Handy–Bessis bounds for the potential −12x⁴ − 50x³ − 8x² on −1 < x < 1

A particle is held in −1 < x < 1 by hard walls, where ψ = 0. It has H = p² + V, with V = −12x⁴ − 50x³ − 8x² and ħ = 2m = 1. V has a local minimum of −0.0320 at x ≈ −0.111; a local maximum of 0 at x = 0. Bound the lowest level, E₀.

Bounds, including derived ones, are rounded outwards (lower ones down, upper ones up). Widths and widening factors come from the printed numbers.

The lowest state has no node, so μₜ = ∫xᵗψ dx are the moments of a positive measure. For a test function h, (H − E)h = R with
  R = −h″ + (−12x⁴ − 50x³ − 8x² − E)h.
At E = E₀, ∫Rψ dx = −σ₋h(−1) − σ₊h(1), where σ₋ = |ψ′| at x = −1 and σ₊ = |ψ′| at x = 1. Taking h = xᵗ gives
  −12μₜ₊₄ − 50μₜ₊₃ − 8μₜ₊₂ − Eμₜ − t(t − 1)μₜ₋₂ + σ₋·(−1)ᵗ + σ₊ = 0
With μ₀ = 1, in terms of E, μ₁, μ₂, μ₃, μ₄ and μ₅,
  σ₊ = 0.5E + 0.5Eμ₁ + 4μ₂ + 29μ₃ + 31μ₄ + 6μ₅
  σ₋ = 0.5E − 0.5Eμ₁ + 4μ₂ + 21μ₃ − 19μ₄ − 6μ₅
  μ₆ = (−2 + E + 8μ₂ − Eμ₂ + 50μ₃ + 4μ₄ − 50μ₅)/12
  μ₇ = (50 − 25E − 36μ₁ + 6Eμ₁ − 200μ₂ + 25Eμ₂ − 1202μ₃ − 6Eμ₃ + 200μ₄ + 1274μ₅)/72

Their Hankel matrix must be positive, also when weighted by 1 − x². For instance,
  μ₄μ₆ − μ₅² = (−2μ₄ + Eμ₄ + 8μ₂μ₄ − Eμ₂μ₄ + 50μ₃μ₄ + 4μ₄² − 50μ₄μ₅ − 12μ₅²)/12 ≥ 0
Where that fails, some h has R > 0 and is not negative at a wall, which the integral above forbids at E₀. At E = −15,
  h = −x⁴ + 1.4x² − 0.7x + 0.305
  h″ = −12x² + 2.8
  R = 12x⁸ + 50x⁷ − 8.8x⁶ − 61.6x⁵ + 5.14x⁴ − 9.65x³ + 30.56x² − 10.5x + 1.775
R is positive for −1 < x < 1, with minimum 0.10 at x ≈ 0.806. As h > 0 too, the local energy E + R/h exceeds E, and E₀ > −15 (Barta).
At E = −10,
  h = x⁸ − 2x⁶ − x⁵ + x⁴ + 0.5x³ + 0.3x² + 0.05x + 0.153
  h″ = 56x⁶ − 60x⁴ − 20x³ + 12x² + 3x + 0.6
  R = −12x¹² − 50x¹¹ + 16x¹⁰ + 112x⁹ + 64x⁸ − 48x⁷ − 112.6x⁶ − 29.6x⁵ + 63.264x⁴ + 16.95x³ − 10.224x² − 2.5x + 0.93
R is positive for −1 < x < 1, with minimum 0.063 at x ≈ 0.802. Also h > 0, so E₀ > −10.
At E = −5.6,
  h = −x⁸ + 0.4x⁷ + 1.7x⁶ − 0.2x⁵ − 0.65x⁴ − 0.03x³ − 0.23x + 0.0105
  h″ = −56x⁶ + 16.8x⁵ + 51x⁴ − 4x³ − 7.8x² − 0.18x
  R = 12x¹² + 45.2x¹¹ − 32.4x¹⁰ − 85.8x⁹ − 1.4x⁸ + 36.7x⁷ + 72.22x⁶ − 14.92x⁵ − 43.266x⁴ + 5.147x³ + 7.716x² − 1.108x + 0.0588
R is positive for −1 < x < 1, with minimum 0.0068 at x ≈ 0.634. Here h(−1) = 0.1205 and h(1) = 0.0005, and h changes sign at x ≈ 0.0456 and just inside the wall. Kept only where h < 0, so that hR < 0, the test function is a trial state of energy below E, so E₀ < −5.6.
The table has the best bounds found as more moments are used, each with an exactly checked h. Diagonalization guides the search for E. The interval's width is relative to the first excitation energy, E₁ − E₀ ≈ 13.5.

moments up to | matrix size | E₀ | width | seconds
x⁴ | 3 | ≥ −70.5 | — | 0.02
x⁶ | 4 | ≥ −41.6 | — | 0.03
x⁸ | 5 | [−12.9, 3.2] | 1.2 | 0.04
x¹⁰ | 6 | [−11.3, 1.2] | 0.93 | 0.04
x¹² | 7 | [−9.2, −6.1] | 0.23 | 0.05
x¹⁴ | 8 | [−7.93, −7.37] | 0.041 | 0.06
x¹⁶ | 9 | [−7.70, −7.46] | 0.018 | 0.07
x²⁰ | 11 | [−7.5760, −7.5695] | 4.8×10⁻⁴ | 0.1
x²⁴ | 13 | [−7.573153, −7.573094] | 4.4×10⁻⁶ | 0.2
x²⁸ | 15 | [−7.5731182, −7.5731174] | 5.9×10⁻⁸ | 0.3

With moments up to x¹⁴: leaving out the matrix weighted by 1 − x² widens the interval to [−9.8, −7.20], by a factor of 4.6.

E₀ is concave in the coefficient of x⁴ in V, with slope ⟨x⁴⟩. The same method gives E₀ ≥ −7.992672 at −14 and E₀ ≥ −7.162546 at −10. The chords to E₀ ≤ −7.5731174 at −12 put ⟨x⁴⟩ in [0.2052, 0.2098], and diagonalization gives 0.2075.

Let E* be the lowest level for V = −12x⁴ − 25x³ − 8x². With test functions h,
  R = −h″ + (−12x⁴ − 25x³ − 8x² − E)h
  −12μₜ₊₄ − 25μₜ₊₃ − 8μₜ₊₂ − Eμₜ − t(t − 1)μₜ₋₂ + σ₋·(−1)ᵗ + σ₊ = 0
  σ₊ = 0.5E + 0.5Eμ₁ + 4μ₂ + 16.5μ₃ + 18.5μ₄ + 6μ₅
  σ₋ = 0.5E − 0.5Eμ₁ + 4μ₂ + 8.5μ₃ − 6.5μ₄ − 6μ₅
  μ₆ = (−2 + E + 8μ₂ − Eμ₂ + 25μ₃ + 4μ₄ − 25μ₅)/12
At E = −6,
  h = −x⁴ + x² − 0.4x + 0.41
  h″ = −12x² + 2
  R = 12x⁸ + 25x⁷ − 4x⁶ − 20.2x⁵ − 8.92x⁴ − 7.05x³ + 14.72x² − 2.4x + 0.46
R is positive for −1 < x < 1, with minimum 0.17 at x ≈ 0.759. Also h > 0, so E* > −6.
At E = 3,
  h = −x⁶ − 20x⁴ + 10x³ + 80x² − 12x − 56.5
  h″ = −30x⁴ − 240x² + 60x + 160
  R = 12x¹⁰ + 25x⁹ + 248x⁸ + 380x⁷ − 1047x⁶ − 1936x⁵ + 428x⁴ + 1478.5x³ + 452x² − 24x + 9.5
R is positive for −1 < x < 1, with minimum 9.2 at x ≈ 0.0238. Here h(−1) = 4.5 and h(1) = 0.5, and h changes sign at x ≈ −0.927 and just inside the wall, so E* < 3.
Moments up to x²⁸ put E* in [−1.7197007, −1.7197005], and E* − E₀ in [5.8534167, 5.8534177].